Temple and Lehmann bounds for a sum of inverse powers in the g wave

In the continuum in three dimensions, H = −∇² + V(r) (ħ = 1, mass ½), with V(r) = −2/r − 3/r^(3/2). Bound the lowest level E with ℓ = 4, using N-term polynomials in r times r⁵ e^(−0.3r) or in r² times r⁵ e^(−0.008r²) as reduced radial functions. Errors are relative to the binding energy.

Bounds are rounded outwards (lower ones down, upper ones up), and Temple's parameter ρ is rounded down. Errors and the gap come from the printed numbers.

Temple's bound, E ≥ ⟨H⟩ − σ²/(ρ − ⟨H⟩) with σ² = ⟨H²⟩ − ⟨H⟩², follows from (H − E)(H − ρ) ≥ 0. It needs a ρ above ⟨H⟩ and no higher than the rest of this sector's spectrum. Interval arithmetic shows V + 20/r² ≥ −0.0419 + 0.0119908341/sinh²(0.049r) − 0.1249069829 sech²(0.049r). That Pöschl–Teller potential, a constant plus α²s(s − 1)/sinh²(αr) − α²b(b + 1) sech²(αr) with α = 0.049, s = 2.79 and b = 6.73, adds −α²(b − s − 2n)² to that constant for n nodes. It therefore has its second level at −0.0419 − (0.049·1.94)² ≈ −0.05094, so take ρ = −0.051. For reference, node counting gives −0.076197236 < E < −0.076197235. The tables give the N-term Ritz upper bound, that state's variance and Temple bound, and Lehmann's lower bound. Brackets give errors from the middle of the node count's interval.

For u = r⁵ e^(−0.3r), Hu/u = −3/r^(3/2) + 1/r − 0.09. ⟨1/r^(3/2)⟩ = 7293√15 √π/3276800 ≈ 0.01527836 and ⟨1/r⟩ = 3/50 = 0.06, so ⟨H⟩ ≈ −0.0758351. The square is 9/r³ − 6/r^(5/2) + 1/r² + 0.54/r^(3/2) − 0.18/r + 0.0081, so ⟨H²⟩ ≈ 0.00270000 − 0.00647084 + 0.00400000 + 0.00825032 − 0.01080000 + 0.00810000 ≈ 0.00577948 and σ² ≈ 0.00002852. Temple subtracts 0.00002852/0.02484 ≈ 0.001148.
With u normalized and ru added, the matrices of 1, H and H² are S ≈ [[1, 18.3333], [18.3333, 366.667]], H ≈ [[−0.0758351, −1.37572], [−1.37572, −26.3668]] and G ≈ [[0.00577948, 0.104313], [0.104313, 1.95042]]. From the unrounded entries, Ritz's equation is λ² + 0.122068λ + 0.00349911 ≈ 0. Lehmann's bound, the best Temple bound in the span, is the root below ρ of det(G − ρH − λ(H − ρS)), here λ² + 0.104795λ + 0.00215402 ≈ 0.
N | Ritz | its σ² | its Temple bound | Lehmann
1 | −0.075835 (0.48%) | 0.0000285 | −0.07699 (1.0%) | −0.07699 (1.0%)
2 | −0.076068 (0.17%) | 0.0000177 | −0.07678 (0.76%) | −0.07672 (0.69%)
3 | −0.076169 (0.037%) | 6.62×10⁻⁶ | −0.07644 (0.32%) | −0.07634 (0.19%)
4 | −0.0761895 (0.010%) | 2.77×10⁻⁶ | −0.07630 (0.13%) | −0.076277 (0.10%)
6 | −0.07619635 (0.0012%) | 5.79×10⁻⁷ | −0.076220 (0.030%) | −0.076214 (0.022%)
8 | −0.07619708 (0.00020%) | 1.54×10⁻⁷ | −0.0762032 (0.0078%) | −0.0762015 (0.0056%)
At N = 8 (60 ms), the Ritz state's innermost 1% of probability carries 90% of σ², and its outermost 1% carries 1%. The node count's ρ = −0.0494 would take Lehmann's bound to −0.0762011 (0.0051%).

For u = r⁵ e^(−0.008r²), Hu/u = −3/r^(3/2) − 2/r + 0.176 − 0.000256r². ⟨1/r^(3/2)⟩ ≈ 0.01425543, ⟨1/r⟩ = 256√10/(7875√π) ≈ 0.05799819 and ⟨r²⟩ = 1375/4 = 343.75, so ⟨H⟩ ≈ −0.0707627. The square is 9/r³ + 12/r^(5/2) + 4/r² − 1.056/r^(3/2) − 0.704/r + 0.030976 + 0.001536√r + 0.001024r − 0.000090112r² + 0.000000065536r⁴, so ⟨H²⟩ ≈ 0.00208793 + 0.01080865 + 0.01422222 − 0.01505373 − 0.04083073 + 0.03097600 + 0.00650048 + 0.01855942 − 0.03097600 + 0.00915200 ≈ 0.00544624 and σ² ≈ 0.0004389. Temple subtracts 0.0004389/0.01976 ≈ 0.02221.
Adding r²u gives S ≈ [[1, 343.75], [343.75, 139648]], H ≈ [[−0.0707627, −24.1951], [−24.1951, −8960.73]] and G ≈ [[0.00544624, 1.82253], [1.82253, 655.382]]. From the unrounded entries, Ritz's equation is λ² + 0.102795λ + 0.00226590 ≈ 0. Lehmann's is λ² + 0.0676080λ − 0.00223921 ≈ 0.
N | Ritz | its σ² | its Temple bound | Lehmann
1 | −0.0707 (7.2%) | 0.000439 | −0.0930 (22%) | −0.0930 (22%)
2 | −0.0707 (7.2%) | 0.000450 | −0.0936 (23%) | −0.0920 (21%)
3 | −0.0743 (2.5%) | 0.000274 | −0.0861 (13%) | −0.0817 (7.2%)
4 | −0.0745 (2.2%) | 0.000276 | −0.0863 (13%) | −0.0816 (7.1%)
6 | −0.07549 (0.93%) | 0.000191 | −0.0833 (9.3%) | −0.0791 (3.8%)
8 | −0.07584 (0.47%) | 0.000135 | −0.0813 (6.7%) | −0.0781 (2.5%)
At N = 8 (70 ms), the Ritz state's innermost 1% of probability carries 64% of σ², and its outermost 1% carries 3%.

With ρ = −0.051, the tables give at best −0.0762015 ≤ E ≤ −0.07619708, a gap of 0.0058%.